Contact forces on a line: energy bounds for AAB, AAAB, AAAAB and AAAAAB with masses 1 : 4

Particles on a continuous line, at zero total momentum, have H = Σpᵢ²/2mᵢ − Σgᵢⱼ δ(xᵢ − xⱼ), with ħ = 1, masses m_A = 1 and m_B = 4, and couplings g_AA = 0 and g_AB = 1. Like particles are bosons. Bound the bottom E of the spectrum of AAB, AAAB, AAAAB and AAAAAB, and test its stability.

Bounds given as decimals are rounded outwards (lower ones down, upper ones up), and decimal values of ε down. Percentages come from the printed numbers.

Pairs. If the kinetic energy is shared out as Σaᵢⱼpᵢⱼ², with pᵢⱼ conjugate to xᵢ − xⱼ, each attractive pair contributes at least −g²/4a. With μ the reduced mass, the naive a = 1/[2μ(N − 1)], for N particles, drops the pairs' overall motion, and Hall and Post's a = (mᵢ + mⱼ)/(2μΣm) does not. Their optimized version also mixes spectators' momenta into each pᵢⱼ (particles are numbered alphabetically). Percentages are gaps to the best upper bound, relative to its size.
For AAB, the attractive pairs AB get a = 5/16 and E ≥ 2 × (−4/5) = −8/5 (99%), or a = 25/48 and E ≥ 2 × (−12/25) = −24/25 (19%). With p₁₃ = (p₁ − p₃)/2 − (75/188)p₂, the shares can be a = 0.6186, rounded down, and E ≥ −0.8083 (0.55%).
For AAAB, the attractive pairs AB get a = 5/24 and E ≥ 3 × (−6/5) = −18/5 (198%), or a = 25/56 and E ≥ 3 × (−14/25) = −42/25 (39%). With p₁₄ = (p₁ − p₄)/2 − (29/72)(p₂ + p₃), the shares can be a = 0.6133, rounded down, and E ≥ −1.223 (1.2%).
For AAAAB, the attractive pairs AB get a = 5/32 and E ≥ 4 × (−8/5) = −32/5 (296%), or a = 25/64 and E ≥ 4 × (−16/25) = −64/25 (58%). With p₁₅ = (p₁ − p₅)/2 − (80/197)(p₂ + p₃ + p₄), the shares can be a = 0.6087, rounded down, and E ≥ −1.643 (1.6%).
For AAAAAB, the attractive pairs AB get a = 1/8 and E ≥ 5 × (−2) = −10 (394%), or a = 25/72 and E ≥ 5 × (−18/25) = −18/5 (78%). With p₁₆ = (p₁ − p₆)/2 − (157/384)(p₂ + p₃ + p₄ + p₅), the shares can be a = 0.60416, rounded down, and E ≥ −2.069 (2.1%).

Orderings. Cut space into the orderings of the particles, and split each contact's g into shares y and y′ for the two orderings that meet there. In one ordering, give the particles numbers u that step up by y from left to right. Completing the squares |∂ᵢΨ + 2mᵢuᵢΨ|², with Σmu shifted to 0, absorbs those shares and leaves the energy ε = −2[Σmu² − (Σmu)²/Σm], so E ≥ min ε. One choice is y = g/2. Another is Barta's, 2mᵢuᵢ = −∂ᵢ ln ψ for ψ = exp(−Σκᵢⱼ|xᵢ − xⱼ|) with κ = μg, and then ε is ψ's local energy. Mirror images are counted together.
For AAB, κ = 0 (AA) and 4/5 (AB).
ordering | ε for y = g/2 | 2mu from ψ | its ε
AAB | −2/3 | −4/5, −4/5, 8/5 | −24/25
ABA | −1 | −4/5, 0, 4/5 | −16/25
Halving is limited by ABA, where u = (0, 1/2, 1) and E ≥ −2[2 − 3²/6] = −1 (24%). Barta's choice is limited by AAB, and gives E ≥ −24/25 (19%).
For AAAB, κ = 0 (AA) and 4/5 (AB).
ordering | ε for y = g/2 | 2mu from ψ | its ε
AAAB | −6/7 | −4/5, −4/5, −4/5, 12/5 | −42/25
AABA | −10/7 | −4/5, −4/5, 4/5, 4/5 | −26/25
Halving is limited by AABA, where u = (0, 0, 1/2, 1) and E ≥ −2[2 − 3²/7] = −10/7 (18%). Barta's choice is limited by AAAB, and gives E ≥ −42/25 (39%).
For AAAAB, κ = 0 (AA) and 4/5 (AB).
ordering | ε for y = g/2 | 2mu from ψ | its ε
AAAAB | −1 | −4/5, −4/5, −4/5, −4/5, 16/5 | −64/25
AAABA | −7/4 | −4/5, −4/5, −4/5, 8/5, 4/5 | −8/5
AABAA | −2 | −4/5, −4/5, 0, 4/5, 4/5 | −32/25
Halving is limited by AABAA, where u = (0, 0, 1/2, 1, 1) and E ≥ −2[3 − 4²/8] = −2 (24%). Barta's choice is limited by AAAAB, and gives E ≥ −64/25 (58%).
For AAAAAB, κ = 0 (AA) and 4/5 (AB).
ordering | ε for y = g/2 | 2mu from ψ | its ε
AAAAAB | −10/9 | −4/5, −4/5, −4/5, −4/5, −4/5, 4 | −18/5
AAAABA | −2 | −4/5, −4/5, −4/5, −4/5, 12/5, 4/5 | −58/25
AAABAA | −22/9 | −4/5, −4/5, −4/5, 4/5, 4/5, 4/5 | −42/25
Halving is limited by AAABAA, where u = (0, 0, 0, 1/2, 1, 1) and E ≥ −2[3 − 4²/9] = −22/9 (21%). Barta's choice is limited by AAAAAB, and gives E ≥ −18/5 (78%).

Best shares. Maximizing min ε, with y + y′ ≥ g at each contact, is a convex problem, whose solution is rounded here. The last column compares its multipliers with the orderings' probabilities in the best one-term trial state, each rounded so that they add up to 1. For AAB:
ordering | y | ε | probability
AAB | 0, 0.55 | −0.8067 | 0.551 / 0.525
ABA | 0.45, 0.45 | −0.8100 | 0.449 / 0.475
So E ≥ −0.8100, and with six decimals in y, E ≥ −0.8082 (0.53%, 0.05 s).
For AAAB:
ordering | y | ε | probability
AAAB | 0, 0, 0.597 | −1.222 | 0.323 / 0.272
AABA | 0, 0.5, 0.403 | −1.223 | 0.677 / 0.728
So E ≥ −1.223 (1.2%, 0.02 s).
For AAAAB:
ordering | y | ε | probability
AAAAB | 0, 0, 0, 0.641 | −1.644 | 0.198 / 0.150
AAABA | 0, 0, 0.547, 0.359 | −1.643 | 0.489 / 0.498
AABAA | 0, 0.453, 0.453, 0 | −1.642 | 0.313 / 0.352
So E ≥ −1.644, and with six decimals in y, E ≥ −1.643 (1.6%, 0.02 s).
For AAAAAB:
ordering | y | ε | probability
AAAAAB | 0, 0, 0, 0, 0.68 | −2.056 | 0.126 / 0.080
AAAABA | 0, 0, 0, 0.59, 0.32 | −2.065 | 0.350 / 0.326
AAABAA | 0, 0, 0.5, 0.41, 0 | −2.070 | 0.524 / 0.594
So E ≥ −2.070, and with six decimals in y, E ≥ −2.067 (2.0%, 0.02 s).

Upper bounds. The state exp(−Σ c × gap between neighbours) is continuous if each rate c depends only on the two groups that the gap separates, and an ordering then has weight Π1/c, as does its mirror image.
For AAB, ψ has c = 4/5 (A|AB) and 8/5 (B|AA), and the weighted mean of its ε gives E ≤ −4/5. Rates (0.83, 1.5) give −0.8023, and a sum of six such terms gives −0.8039 (0.1 s).
For AAAB, ψ has c = 4/5 (A|AAB), 12/5 (B|AAA) and 8/5 (AA|AB), and the weighted mean of its ε gives E ≤ −6/5. Rates (0.86, 2.3, 1.6) give −1.207, and a sum of six such terms gives −1.209 (0.9 s).
For AAAAB, ψ has c = 4/5 (A|AAAB), 16/5 (B|AAAA), 8/5 (AA|AAB) and 12/5 (AB|AAA), and the weighted mean of its ε gives E ≤ −8/5. Rates (0.87, 2.9, 1.7, 2.4) give −1.613, and a sum of six such terms gives −1.617 (2.2 s).
For AAAAAB, ψ has c = 4/5 (A|AAAAB), 4 (B|AAAAA), 8/5 (AA|AAAB), 16/5 (AB|AAAA) and 12/5 (AAA|AAB), and the weighted mean of its ε gives E ≤ −2. Rates (0.89, 3.6, 1.7, 3.1, 2.5) give −2.020, and a sum of six such terms gives −2.026 (1.6 s).

Result. The same method bounds the fragments, whose energies are the break-up thresholds. For AAB, −0.8082 ≤ E ≤ −0.8039. The thresholds obey E(AB) ≥ −2/5 and E(AA) ≥ 0, so AAB is stable by at least 0.40. For AAAB, −1.223 ≤ E ≤ −1.209. The thresholds obey E(AAB) ≥ −0.809, E(AB) + E(AA) ≥ −0.400 and E(AAA) ≥ 0, so AAAB is stable by at least 0.40. For AAAAB, −1.643 ≤ E ≤ −1.617. The thresholds obey E(AAAB) ≥ −1.223, E(AAB) + E(AA) ≥ −0.809, E(AAA) + E(AB) ≥ −0.400 and E(AAAA) ≥ 0, so AAAAB is stable by at least 0.39. For AAAAAB, −2.067 ≤ E ≤ −2.026. The thresholds obey E(AAAAB) ≥ −1.643, E(AAAB) + E(AA) ≥ −1.223, E(AAB) + E(AAA) ≥ −0.809 and E(AAAA) + E(AB) ≥ −0.400, and the rest are no lower than the last, so AAAAAB is stable by at least 0.38.